Anticommuting sets for ten Majorana fermions with seven couplings

The γᵢ are Hermitian, with γᵢγⱼ + γⱼγᵢ = 2δᵢⱼ, and act on 32 states, of both fermion parities. A string is a Hermitian product such as iγ₁γ₂, and squares to 1. Enclose the lowest eigenvalue E₀ of
  (a) H = −iγ₄γ₅ + 3iγ₄γ₆ + 3γ₁γ₂γ₅γ₆ + 3γ₁γ₅γ₇γ₉ − γ₃γ₇γ₈γ₁₀ − 2γ₃γ₈γ₉γ₁₀ + 2γ₄γ₆γ₈γ₁₀
  (b) H = 3iγ₄γ₅ + iγ₄γ₆ + γ₁γ₂γ₅γ₆ + γ₁γ₅γ₇γ₉ + γ₃γ₇γ₈γ₁₀ − 3γ₃γ₈γ₉γ₁₀ + γ₄γ₆γ₈γ₁₀
  (c) H = 2iγ₄γ₅ − iγ₄γ₆ + 2γ₁γ₂γ₅γ₆ − γ₁γ₅γ₇γ₉ − γ₃γ₇γ₈γ₁₀ − 2γ₃γ₈γ₉γ₁₀ + 2γ₄γ₆γ₈γ₁₀

Bounds are rounded outwards (lower ones down, upper ones up). Percentages come from the rounded numbers as printed.

(a) Giving each term its own lowest eigenvalue, E₀ ≥ −15. These terms anticommute:
  iγ₄γ₅ with iγ₄γ₆, γ₁γ₂γ₅γ₆, γ₁γ₅γ₇γ₉, γ₄γ₆γ₈γ₁₀
  iγ₄γ₆ with γ₁γ₂γ₅γ₆
  γ₁γ₂γ₅γ₆ with γ₄γ₆γ₈γ₁₀
  γ₁γ₅γ₇γ₉ with γ₃γ₇γ₈γ₁₀, γ₃γ₈γ₉γ₁₀
  γ₃γ₇γ₈γ₁₀ with γ₃γ₈γ₉γ₁₀
A sum Σ aP of mutually anticommuting strings squares to Σ a², so it is at least −√(Σ a²). Splitting the terms into such groups,
  −iγ₄γ₅ + 3iγ₄γ₆ + 3γ₁γ₂γ₅γ₆ ≥ −√(1 + 9 + 9) = −√19
  3γ₁γ₅γ₇γ₉ − γ₃γ₇γ₈γ₁₀ − 2γ₃γ₈γ₉γ₁₀ ≥ −√(9 + 1 + 4) = −√14
  2γ₄γ₆γ₈γ₁₀ ≥ −2
and E₀ ≥ −2 − √14 − √19 ≥ −10.1006.

Putting a = ⟨P⟩ gives Σ⟨P⟩² ≤ 1 on any such set. These inequalities can be added with weights, even where the sets overlap. The weighted sets
  3 × {iγ₄γ₅, iγ₄γ₆, γ₁γ₂γ₅γ₆}
  2 × {iγ₄γ₅, γ₁γ₂γ₅γ₆, γ₄γ₆γ₈γ₁₀}
  3 × {γ₁γ₅γ₇γ₉, γ₃γ₇γ₈γ₁₀, γ₃γ₈γ₉γ₁₀}
add up to 5⟨iγ₄γ₅⟩² + 3⟨iγ₄γ₆⟩² + 5⟨γ₁γ₂γ₅γ₆⟩² + 3⟨γ₁γ₅γ₇γ₉⟩² + 3⟨γ₃γ₇γ₈γ₁₀⟩² + 3⟨γ₃γ₈γ₉γ₁₀⟩² + 2⟨γ₄γ₆γ₈γ₁₀⟩² ≤ 8. By Cauchy–Schwarz, with each squared coupling divided by its coefficient in that sum,
  ⟨H⟩² ≤ 8·(1/5 + 9/3 + 9/5 + 9/3 + 1/3 + 4/3 + 4/2) = 280/3,
so E₀ ≥ −9.6610.

For an upper bound, start from the uniform mixture with iγ₄γ₆ = γ₁γ₅γ₇γ₉ = iγ₈γ₁₀ = −1. With c = cos θ and s = sin θ, U = exp(iθG/2) has U†PU = cP + i·sPG if P anticommutes with G. Apply U in turn for
  G = γ₁γ₂γ₄γ₅, c₁ = 15/17, s₁ = 8/17
  G = iγ₁γ₃γ₅γ₇γ₈γ₁₀, c₂ = 4/5, s₂ = −3/5
  G = iγ₁γ₃γ₅γ₈γ₉γ₁₀, c₃ = 24/25, s₃ = 7/25
Only products of the fixed strings have nonzero means in the starting state, so ⟨iγ₄γ₅⟩ = 0, ⟨iγ₄γ₆⟩ = ⟨γ₄γ₆γ₈γ₁₀⟩ = −c₁ = −15/17, ⟨γ₁γ₂γ₅γ₆⟩ = −s₁ = −8/17, ⟨γ₁γ₅γ₇γ₉⟩ = −c₂c₃ = −96/125, ⟨γ₃γ₇γ₈γ₁₀⟩ = c₂s₃ = 28/125, ⟨γ₃γ₈γ₉γ₁₀⟩ = −s₂ = 3/5. This gives ⟨H⟩ = 3·(−15/17) + 3·(−8/17) + 3·(−96/125) − 28/125 − 2·(3/5) + 2·(−15/17) ≤ −9.5515.

Hence −9.6610 ≤ E₀ ≤ −9.5515, a gap of 1.1% of the trial energy's depth below the spectrum's mean (at 0). Numerically (uncertified) E₀ ≈ −9.6366, so the upper bound has 78% of the slack.

(b) Term by term, E₀ ≥ −11. Grouping the terms,
  3iγ₄γ₅ + iγ₄γ₆ + γ₁γ₂γ₅γ₆ ≥ −√(9 + 1 + 1) = −√11
  γ₁γ₅γ₇γ₉ + γ₃γ₇γ₈γ₁₀ − 3γ₃γ₈γ₉γ₁₀ ≥ −√(1 + 1 + 9) = −√11
  γ₄γ₆γ₈γ₁₀ ≥ −1
and E₀ ≥ −1 − 2√11 ≥ −7.6333.

The weighted sets
  4 × {iγ₄γ₅, iγ₄γ₆, γ₁γ₂γ₅γ₆}
  4 × {iγ₄γ₅, γ₁γ₂γ₅γ₆, γ₄γ₆γ₈γ₁₀}
  7 × {γ₁γ₅γ₇γ₉, γ₃γ₇γ₈γ₁₀, γ₃γ₈γ₉γ₁₀}
add up to 8⟨iγ₄γ₅⟩² + 4⟨iγ₄γ₆⟩² + 8⟨γ₁γ₂γ₅γ₆⟩² + 7⟨γ₁γ₅γ₇γ₉⟩² + 7⟨γ₃γ₇γ₈γ₁₀⟩² + 7⟨γ₃γ₈γ₉γ₁₀⟩² + 4⟨γ₄γ₆γ₈γ₁₀⟩² ≤ 15. By Cauchy–Schwarz,
  ⟨H⟩² ≤ 15·(9/8 + 1/4 + 1/8 + 1/7 + 1/7 + 9/7 + 1/4) = 1395/28,
so E₀ ≥ −7.0585.

For an upper bound, start from the uniform mixture with iγ₄γ₆ = iγ₃γ₉ = iγ₈γ₁₀ = −1. Apply U in turn for
  G = iγ₅γ₆, c₁ = 3/5, s₁ = −4/5
  G = iγ₇γ₉, c₂ = 24/25, s₂ = −7/25
  G = γ₁γ₂γ₄γ₅, c₃ = 15/17, s₃ = 8/17
  G = iγ₁γ₃γ₅γ₇γ₈γ₁₀, c₄ = 40/41, s₄ = 9/41
Then ⟨iγ₄γ₅⟩ = s₁c₄ = −32/41, ⟨iγ₄γ₆⟩ = ⟨γ₄γ₆γ₈γ₁₀⟩ = −c₁c₃ = −9/17, ⟨γ₁γ₂γ₅γ₆⟩ = −c₁s₃ = −24/85, ⟨γ₁γ₅γ₇γ₉⟩ = −c₂s₄ = −216/1025, ⟨γ₃γ₇γ₈γ₁₀⟩ = s₂ = −7/25, ⟨γ₃γ₈γ₉γ₁₀⟩ = c₂c₄ = 192/205. This gives ⟨H⟩ = 3·(−32/41) − 9/17 − 24/85 − 216/1025 − 7/25 − 3·(192/205) − 9/17 ≤ −6.9831.

Hence −7.0585 ≤ E₀ ≤ −6.9831, a gap of 1.1% of the trial energy's depth below the spectrum's mean (at 0). Numerically E₀ ≈ −7.0059, so the lower bound has 70% of the slack.

(c) Term by term, E₀ ≥ −11. Grouping the terms,
  2iγ₄γ₅ + 2γ₁γ₂γ₅γ₆ + 2γ₄γ₆γ₈γ₁₀ ≥ −√(4 + 4 + 4) = −2√3
  −γ₁γ₅γ₇γ₉ − γ₃γ₇γ₈γ₁₀ − 2γ₃γ₈γ₉γ₁₀ ≥ −√(1 + 1 + 4) = −√6
  −iγ₄γ₆ ≥ −1
and E₀ ≥ −1 − 2√3 − √6 ≥ −6.9136.

The weighted sets
  3 × {iγ₄γ₅, iγ₄γ₆, γ₁γ₂γ₅γ₆}
  6 × {iγ₄γ₅, γ₁γ₂γ₅γ₆, γ₄γ₆γ₈γ₁₀}
  5 × {γ₁γ₅γ₇γ₉, γ₃γ₇γ₈γ₁₀, γ₃γ₈γ₉γ₁₀}
add up to 9⟨iγ₄γ₅⟩² + 3⟨iγ₄γ₆⟩² + 9⟨γ₁γ₂γ₅γ₆⟩² + 5⟨γ₁γ₅γ₇γ₉⟩² + 5⟨γ₃γ₇γ₈γ₁₀⟩² + 5⟨γ₃γ₈γ₉γ₁₀⟩² + 6⟨γ₄γ₆γ₈γ₁₀⟩² ≤ 14. By Cauchy–Schwarz,
  ⟨H⟩² ≤ 14·(4/9 + 1/3 + 4/9 + 1/5 + 1/5 + 4/5 + 4/6) = 1946/45,
so E₀ ≥ −6.5761.

For an upper bound, start from the uniform mixture with iγ₄γ₆ = iγ₃γ₉ = iγ₈γ₁₀ = 1. Apply U in turn for
  G = iγ₅γ₆, c₁ = 4/5, s₁ = 3/5
  G = γ₁γ₂γ₄γ₅, c₂ = 4/5, s₂ = −3/5
  G = iγ₇γ₉, c₃ = 15/17, s₃ = 8/17
  G = iγ₁γ₃γ₅γ₇γ₈γ₁₀, c₄ = 24/25, s₄ = −7/25
Then ⟨iγ₄γ₅⟩ = −s₁c₄ = −72/125, ⟨iγ₄γ₆⟩ = c₁c₂ = 16/25, ⟨γ₁γ₂γ₅γ₆⟩ = c₁s₂ = −12/25, ⟨γ₁γ₅γ₇γ₉⟩ = −c₃s₄ = 21/85, ⟨γ₃γ₇γ₈γ₁₀⟩ = s₃ = 8/17, ⟨γ₃γ₈γ₉γ₁₀⟩ = c₃c₄ = 72/85, ⟨γ₄γ₆γ₈γ₁₀⟩ = −c₁c₂ = −16/25. This gives ⟨H⟩ = 2·(−72/125) − 16/25 + 2·(−12/25) − 21/85 − 8/17 − 2·(72/85) + 2·(−16/25) ≤ −6.4437.

Hence −6.5761 ≤ E₀ ≤ −6.4437, a gap of 2.1% of the trial energy's depth below the spectrum's mean (at 0). Numerically E₀ ≈ −6.5421, so the upper bound has 74% of the slack.